Diffusion coefficient of a lattice gas whose particles have two internal states

Each site of an infinite chain is empty (0) or holds one particle, in state X or Y. Strings of adjacent sites change at these rates:
X0 ⇌ 0X: 2 both ways
X ⇌ Y: 1/2 forward, 1/4 back
XX ⇌ YY: 1 forward, 1/4 back
In equilibrium the sites are independent, and 0, X, Y have probabilities 1/2, 1/6, 1/3. Particles are conserved, so there is no gap: if nothing else is conserved, hydrodynamics predicts that a wave of small wave number k relaxes at the rate Dk². Bound the Green–Kubo coefficient D.

Bounds are rounded outwards (lower ones down, upper ones up). Percentages come from the printed bounds, and the one after “at least” is rounded down.

The density is 1/2, and the particle number's variance per site is χ = 1/4. By the Varadhan–Spohn formula, Dχ is the infimum of ΣPc(d + δG)². The sum is over the forward moves, of probability P, rate c and particle displacement d, and δG is the change in any weighted count G of local patterns. G = 0 gives Dχ ≤ (1/12)(2) = 1/6, so D ≤ 2/3.

Upper bounds. Let N count a pattern, with * for any site. Scaling one count optimally removes b²/A, where b = ΣPc·d·δG and A = ΣPc·δG². For G = N(XY) − N(YX), the flux Pc splits by (d, δG), apart from (0, 0), as (0, −1): 1/36, (0, 1): 1/36, (1, 0): 2/27, (1, 1): 2/27, (1, 2): 1/54. The distinct gains from a pattern of up to 3 sites that contains no 0, alone or less its mirror image:
G | b | A | D ≤
N(XY) | 1/18 | 8/81 | 0.5417
N(XXY) | 1/108 | 175/5832 | 0.6553
N(XYY) | 1/54 | 119/2916 | 0.6331
N(XY) − N(YX) | 1/9 | 11/54 | 0.4243
N(XXY) − N(YXX) | 1/54 | 89/1944 | 0.6368
N(XYY) − N(YYX) | 1/27 | 149/1944 | 0.5951
Together, N(XY) − N(YX), N(X*Y) − N(Y*X) and N(XYY) − N(YYX) have A = [[396,−117,141], [−117,423,54], [141,54,149]]/1944 and b = (1/9, 0, 1/27). The weights −A⁻¹b = (−0.712, −0.232, 0.274) remove b·A⁻¹b, and give D ≤ 0.3911.

Lower bounds. Take other reversible rates a, of either sign, on the same moves, such that forward minus backward rates in a window equal h(window less its last site) − h(window less its first). Then ΣPa·δG = 0 for every G, and Cauchy–Schwarz gives Dχ ≥ (ΣPad)²/Σ(Pa²/c).
With each rule padded to 2 sites (an odd extra site goes on the right), take a = 1 for X0→0X, 2 for XX→YX, 1 for XY→YY, −2 for XX→YY, and otherwise 0. Then h = [X], where brackets test a pattern. So Dχ ≥ (1/12)²/(35/72), and D ≥ 2/35.
With each rule padded to 3 sites (an odd extra site goes on the right), take a = 3 for X00→0X0, 3 for X0X→0XX, 3 for X0Y→0XY, 2 for 0XX→0YX, 2 for 0XY→0YY, −2 for XX0→XY0, −2 for YX0→YY0, and otherwise 0. Then h = 3[X*] − 2[XX] − 2[XY] + [YX] + [YY]. So Dχ ≥ (1/4)²/(25/24), and D ≥ 6/25.

Optimizing over all patterns, or all such rates, within a window:
sites | independent choices of a | D ≥ | D ≤ | seconds
2 | 1 | 0.05714 | 0.4243 | 0.01
3 | 3 | 0.2400 | 0.3846 | 0.01
4 | 10 | 0.3027 | 0.3758 | 0.1
5 | 28 | 0.3516 | 0.3740 | 0.6
6 | 87 | 0.3608 | – | 0.7

So 0.3608 ≤ D ≤ 0.3740, a width of 3.5% of the upper bound. The uncorrelated estimate G = 0 is too high by at least 78%. With the same rates at other densities (a on 5 sites, G on 4):
density | bound from G = 0 | D ≥ | D ≤
1/10 | 0.6667 | 0.5545 | 0.5769
1/4 | 0.6667 | 0.4484 | 0.4793
3/4 | 0.6667 | 0.3002 | 0.3128
9/10 | 0.6667 | 0.2801 | 0.2860